Order of two Bloch levels at M in a tetragonal lattice with space group P4/nnc

A particle in the infinite continuum has H = −∇² + V, with

V = −0.8 C₁ + 0.2 C₂ − 0.4 C₃
C₁ = sin x sin y
C₂ = sin x sin z + sin y sin z
C₃ = sin 2x cos y sin 2z − cos x sin 2y sin 2z

The coordinates are the phases bᵢ·r of the cell's reciprocal basis, so ∇² = ∂x² + ∂y² + 1.5∂z², with energies in units of ħ²b₁²/2m. Reciprocal vectors G = (h, j, l) have integer entries, and |G|² = h² + j² + 1.5l².

At Bloch vector k = (1/2, 1/2, 0), sector A is odd under (x, y, z) → (y + π, x + π, z + π) and (−y, x + π, −z). Sector B is odd under (−y, −x, z + π), (y + π, x + π, z + π) and (x + π, y + π, −z). Bound their lowest levels, E_A and E_B, and Δ = E_B − E_A.

Bounds are rounded outwards (lower ones down, upper ones up), and each term in a sum's upper bound is rounded up. Percentages, and bounds on Δ for this V, come from the printed numbers.

Term by term V ≥ −(0.8×1 + 0.2×2 + 0.4×2) = −2, and subdividing the cell proves V ≥ v = −1.21.

Sector A has symmetrized waves of kinetic energy 0.5, 2.5, 4, …, of which eight are needed.

function | kinetic energy t | mean square
f₁ = cos(x/2 + y/2) + sin(x/2 − y/2) | 0.5 | 1
f₂ = sin(3x/2 + y/2) − cos(3x/2 − y/2) − sin(x/2 + 3y/2) − cos(x/2 − 3y/2) | 2.5 | 2
f₃ = [sin(3x/2 + y/2) − cos(3x/2 − y/2) + sin(x/2 + 3y/2) + cos(x/2 − 3y/2)] sin z | 4 | 1
f₄ = cos(3x/2 + 3y/2) − sin(3x/2 − 3y/2) | 4.5 | 1
f₅ = [sin(3x/2 + y/2) + cos(3x/2 − y/2) − sin(x/2 + 3y/2) + cos(x/2 − 3y/2)] sin 2z | 8.5 | 1
f₆ = cos(3x/2 + 3y/2) sin 2z + sin(3x/2 − 3y/2) sin 2z | 10.5 | 1/2
f₇ = [cos(5x/2 + y/2) − sin(5x/2 − y/2) + cos(x/2 + 5y/2) − sin(x/2 − 5y/2)] sin 2z | 12.5 | 1
f₈ = [sin(5x/2 + 3y/2) − cos(5x/2 − 3y/2) − sin(3x/2 + 5y/2) − cos(3x/2 − 5y/2)] sin 2z | 14.5 | 1

C₁f₁ = −(1/4) f₁ − (1/4) f₂ − (1/4) f₄
C₂f₁ = (1/2) f₃
C₃f₁ = (1/4) f₅ + (1/2) f₆ − (1/4) f₇ + (1/4) f₈
Vf₁ = 0.2 f₁ + 0.2 f₂ + 0.1 f₃ + 0.2 f₄ − 0.1 f₅ − 0.2 f₆ + 0.1 f₇ − 0.1 f₈

So f₁ has energy θ = 0.5 + 0.2 = 0.7, and squared couplings (after normalization) w₂ = 0.2²×2 = 0.08, w₃ = 0.1² = 0.01, w₄ = 0.2² = 0.04, w₅ = 0.1² = 0.01, w₆ = 0.2²/2 = 0.02, w₇ = 0.1² = 0.01 and w₈ = 0.1² = 0.01. W = V − v is nonnegative with mean 1.41 in f₁, so Cauchy–Schwarz gives W ≥ |Wf₁⟩⟨Wf₁|/⟨f₁, Wf₁⟩ (Aronszajn). This rank-one term lifts the lowest level of −∇² + v from −0.71 to at least E, for any E between that and the next level, 1.29, at which Σ w/(t + v − E) ≤ 1.41²/(E + 0.71) − 1.41. At E = 0.57 the left side is 0.08/0.72 + 0.01/2.22 + 0.04/2.72 + 0.01/6.72 + 0.02/8.72 + 0.01/10.72 + 0.01/12.72 ≤ 0.112 + 0.005 + 0.015 + 0.002 + 0.003 + 0.001 + 0.001 = 0.139 and the right is at least 0.143, so E_A ≥ 0.57. V averages 0.2 in f₂, so f₁ + u f₂ has energy (0.7 + 0.8 u + 5.4 u²)/(1 + 2 u²), and u = −0.098 gives E_A ≤ 0.67.

Sector B starts at t = 0.5, 2, 2.5, …, of which eight are needed.

function | t | mean square
g₁ = sin(x/2 + y/2) | 0.5 | 1/2
g₂ = cos(x/2 − y/2) sin z | 2 | 1/4
g₃ = sin(3x/2 − y/2) − sin(x/2 − 3y/2) | 2.5 | 1
g₄ = cos(3x/2 + y/2) sin z + cos(x/2 + 3y/2) sin z | 4 | 1/2
g₅ = sin(3x/2 + 3y/2) | 4.5 | 1/2
g₆ = cos(3x/2 + y/2) sin 2z − cos(x/2 + 3y/2) sin 2z | 8.5 | 1/2
g₇ = cos(5x/2 − y/2) sin 2z − cos(x/2 − 5y/2) sin 2z | 12.5 | 1/2
g₈ = cos(5x/2 + 3y/2) sin 2z − cos(3x/2 + 5y/2) sin 2z | 14.5 | 1/2

C₁g₁ = (1/4) g₁ + (1/4) g₃ − (1/4) g₅
C₂g₁ = g₂ − (1/2) g₄
C₃g₁ = (1/4) g₆ − (1/4) g₇ − (1/4) g₈
Vg₁ = −0.2 g₁ + 0.2 g₂ − 0.2 g₃ − 0.1 g₄ + 0.2 g₅ − 0.1 g₆ + 0.1 g₇ + 0.1 g₈

Here θ = 0.5 − 0.2 = 0.3, and w₂ = 0.2²/2 = 0.02, w₃ = 0.2²×2 = 0.08, w₄ = 0.1² = 0.01, w₅ = 0.2² = 0.04, w₆ = 0.1² = 0.01, w₇ = 0.1² = 0.01 and w₈ = 0.1² = 0.01. Now W has mean 1.01, and E = 0.18 lies between −0.71 and 0.79. The sum is 0.02/0.61 + 0.08/1.11 + 0.01/2.61 + 0.04/3.11 + 0.01/7.11 + 0.01/11.11 + 0.01/13.11 ≤ 0.033 + 0.073 + 0.004 + 0.013 + 0.002 + 0.001 + 0.001 = 0.127, against 1.01²/0.89 − 1.01 ≥ 0.136, so E_B ≥ 0.18. V averages −0.2 in g₃, so g₁ + u g₃ has energy (0.3 − 0.8 u + 4.6 u²)/(1 + 2 u²), and u = 0.098 gives E_B ≤ 0.27.

So far −0.49 ≤ Δ ≤ −0.3, which already puts B lower. Now let P project on a sector's n functions of least kinetic energy, listed above or not. Ritz's upper bound ignores the rest. Schur's lower bound keeps the couplings to them, but lowers V to −1.21 among them. Aronszajn's lowers W = V + 1.21 ≥ 0 to WP(PWP)⁻¹PW, and also bounds the second level, which Temple's inequality needs.

sector | n | Ritz (upper) | Schur | Aronszajn | Temple | (upper − best lower)/splitting | time
A | 1 | 0.70 | 0.56 | 0.57 | 0.45 | 31% | 3 ms
A | 4 | 0.658 | 0.635 | 0.636 | 0.611 | 5.3% | 3 ms
A | 10 | 0.6461 | 0.6405 | 0.6406 | 0.6223 | 1.3% | 3 ms
A | 23 | 0.64192 | 0.64130 | 0.64130 | 0.63811 | 0.15% | 5 ms
A | 54 | 0.64136413 | 0.64136336 | 0.64136336 | 0.64135342 | 0.00019% | 9 ms
B | 1 | 0.30 | 0.17 | 0.18 | −0.05 | 29% | 4 ms
B | 3 | 0.246 | 0.222 | 0.223 | 0.189 | 5.6% | 4 ms
B | 7 | 0.2306 | 0.2278 | 0.2278 | 0.2141 | 0.68% | 4 ms
B | 16 | 0.2293 | 0.2280 | 0.2280 | 0.2193 | 0.31% | 5 ms
B | 37 | 0.228184 | 0.228172 | 0.228172 | 0.228036 | 0.0029% | 9 ms
B | 85 | 0.22817283 | 0.22817276 | 0.22817276 | 0.22817112 | 1.7×10⁻⁵% | 19 ms

Hence −0.41319137 ≤ Δ ≤ −0.41319053, and B is lower. Among all the levels at this k (uncertified), E_A is shared by bands 3 and 4 and E_B is shared by bands 1 and 2.

First-order perturbation theory gives Δ = −0.4. Second order gives 0.7 − 0.08/2 − 0.01/3.5 − 0.04/4 − 0.01/8 − 0.02/10 − 0.01/12 − 0.01/14 ≈ 0.64235 for A, which is provably too high, by about 0.24% of |Δ|. For B it gives 0.3 − 0.02/1.5 − 0.08/2 − 0.01/3.5 − 0.04/4 − 0.01/8 − 0.01/12 − 0.01/14 ≈ 0.23101, which is provably too high, by about 0.69% of |Δ|.

With λV in place of V, the two unrounded second-order sums predict Δ ≈ −0.4 λ − 0.01133 λ².

λ | predicted | certified Δ
−1 | 0.389 | [0.390, 0.391]
0.25 | −0.101 | [−0.101, −0.100]
0.5 | −0.203 | [−0.204, −0.203]
1 | −0.411 | [−0.414, −0.413]
2 | −0.845 | [−0.856, −0.855]
4 | −1.78 | [−1.78, −1.77]